Ground-state bootstrap of a double well coupled to three harmonic modes

On the whole of ℝ⁴, with ħ = 1, H = ½(p_x² + p_y² + p_z² + p_w²) + V and
  V = (x² − 2)² + 0.5(y − x)² + 0.25(z − y)² + 2w² + 0.5x²w².
Bound the ground energy E₀ on both sides.

Bounds, including derived ones, are rounded outwards (lower ones down, upper ones up). Widths, growth factors and percentages come from the printed numbers, and keep two significant digits.

Expanded, V = x⁴ + 0.5x²w² − 3.5x² − xy + 0.75y² − 0.5yz + 0.25z² + 2w² + 4. The ground state is invariant under w → −w and (x, y, z) → (−x, −y, −z). The partial derivatives of V are
  V_x = 4x³ + xw² − 7x − y
  V_y = −x + 1.5y − 0.5z
  V_z = −0.5y + 0.5z
  V_w = x²w + 4w
Stationarity, ⟨[H, O]⟩ = 0, gives
  O = xp_x: ⟨p_x²⟩ = 4⟨x⁴⟩ + ⟨x²w²⟩ − 7⟨x²⟩ − ⟨xy⟩
  O = yp_y: ⟨p_y²⟩ = −⟨xy⟩ + 1.5⟨y²⟩ − 0.5⟨yz⟩
  O = zp_z: ⟨p_z²⟩ = −0.5⟨yz⟩ + 0.5⟨z²⟩
  O = wp_w: ⟨p_w²⟩ = ⟨x²w²⟩ + 4⟨w²⟩
  O = xp_y − yp_x: −4⟨x³y⟩ − ⟨xyw²⟩ − ⟨x²⟩ + 8.5⟨xy⟩ − 0.5⟨xz⟩ + ⟨y²⟩ = 0
  O = xp_z − zp_x: −4⟨x³z⟩ − ⟨xzw²⟩ − 0.5⟨xy⟩ + 7.5⟨xz⟩ + ⟨yz⟩ = 0
So E₀ = ⟨ε⟩, with ε = 3x⁴ + 1.5x²w² − 7x² − 2xy + 1.5y² − yz + 0.5z² + 4w² + 4.

Every state has ⟨O†O⟩ ≥ 0, and the ground state also has ⟨O†[H, O]⟩ ≥ 0, as O cannot lower its energy. For O = ∂_x + W, with a polynomial W, these are ⟨P⟩ ≥ 0 and ⟨N⟩ ≥ 0, where
  P = xV_x + W² − W_x, N = ½V_xx − 2WV_x + 0.5|∇W|², and likewise in the other variables.

From below:
  O = ∂_x + 0.8x − 0.5y − 0.1z: P₁ = 4x⁴ + x²w² − 6.36x² − 1.8xy − 0.16xz + 0.25y² + 0.1yz + 0.01z² − 0.8
  O = ∂_y − 0.5x + y − 0.3z: P₂ = 0.25x² − 2xy + 0.3xz + 2.5y² − 1.1yz + 0.09z² − 1
  O = ∂_z − 0.1x − 0.3y + 0.6z: P₃ = 0.01x² + 0.06xy − 0.12xz + 0.09y² − 0.86yz + 0.86z² − 0.6
  O = ∂_w + 1.9w: P₄ = x²w² + 7.61w² − 1.9
  ε − 0.5P₁ − 0.5P₂ − 0.5P₃ − 0.5P₄ = x⁴ + 0.5x²w² − 3.95x² − 0.13xy − 0.01xz + 0.08y² − 0.07yz + 0.02z² + 0.195w² + 6.15
This equals 1.6 + 0.195w² + 0.5x²w² + Σ vᵀGv, where the positive pivots of G's Gaussian elimination show that it is a sum of squares:
  v = (x², 1), G = [1, −2.125; −2.125, 4.55], pivots ≈ 1.0, 0.034
  v = (z, y, x), G = [0.02, −0.035, −0.005; −0.035, 0.08, −0.065; −0.005, −0.065, 0.3], pivots ≈ 0.020, 0.019, 0.0087
Hence E₀ ≥ 1.6.

Give weight 1 to x and w and weight 2 to y, z and each momentum. Both conditions, for all O up to a total weight, and stationarity, for products of two such O, form a semidefinite program in the moments. Its least and greatest ⟨H⟩ bound E₀, and its duals are checked exactly. The width between the bounds is relative to the zero-point energy, E₀ − min V ≈ 4.01.

constraints | free moments | lower | upper | width | seconds
⟨V⟩ with position moments only | 10 | 0 | none | — | 0.08
weight 2, without ⟨O†[H, O]⟩ ≥ 0 | 9 | 2.19 | none | — | 0.1
weight 2 (12 operators) | 9 | 2.19 | 5.08 | 0.72 | 0.2
weight 3 (28 operators) | 36 | 3.78 | 5.03 | 0.31 | 0.4
weight 4 (72 operators) | 77 | 4.0019 | 4.041 | 0.0098 | 3
weight 5 (144 operators) | 226 | 4.00574 | 4.017 | 0.0028 | 68

Trial states give E₀ ≤ 4.084 (Hartree product) and E₀ ≤ 4.00606 (26 oscillator states a variable). The bootstrap's upper bound passes the first at weight 4.

With constraints left out at weight 4, each bound's distance from the opposite end of the best interval, [4.00574, 4.00606], grows by the factor in brackets:

restriction | lower | upper
no product of two momenta | 3.972 (×8.2) | 4.41 (×11)
no O above weight 2 mixes variables | 3.951 (×13) | 4.48 (×13)
⟨O†O⟩ only without momenta | 3.23 (×190) | 4.44 (×12)
no O of weight 4 acts on x | 3.80 (×50) | 4.92 (×26)
no O of weight 4 acts on z | 3.987 (×4.6) | 4.18 (×4.9)

The same constraints bound other means. The further columns are uncertified.

mean of | certified at weight 4 | a loose optimum at weight 2, without ⟨O†[H, O]⟩ ≥ 0 | Hartree product state
x² | [1.578, 1.648] | 2.01 | 1.66
y² | [1.81, 1.97] | 1.98 | 1.91
z² | [2.13, 2.35] | 2.21 | 2.21
w² | [0.2114, 0.2130] | 0.25 | 0.21
xy | [1.40, 1.53] | 1.65 | 1.50
z²w² | [0.451, 0.494] | not fixed | 0.46
y²w² | [0.381, 0.414] | not fixed | 0.40
x⁴ | [3.41, 3.61] | 4.03 | 3.62
p_x² | [1.54, 1.71] | 0.41 | 1.72

The variance of x is at least 1.578, so the dipole sum rule makes its polarizability at least 4 × 1.578² ≥ 9.960. A Gaussian with variances 0.14, 0.41, 0.71 and 0.21, centred at (1.2, 1.2, 1.2, 0), gives E₀ ≤ 4.132, above the best upper bound by 3.1% of the zero-point energy. The harmonic approximation min V + ½Σω, with min V ≈ 0 and ω ≈ 0.53, 1.29, 2.45, 4.13, gives 4.2, which is provably too high.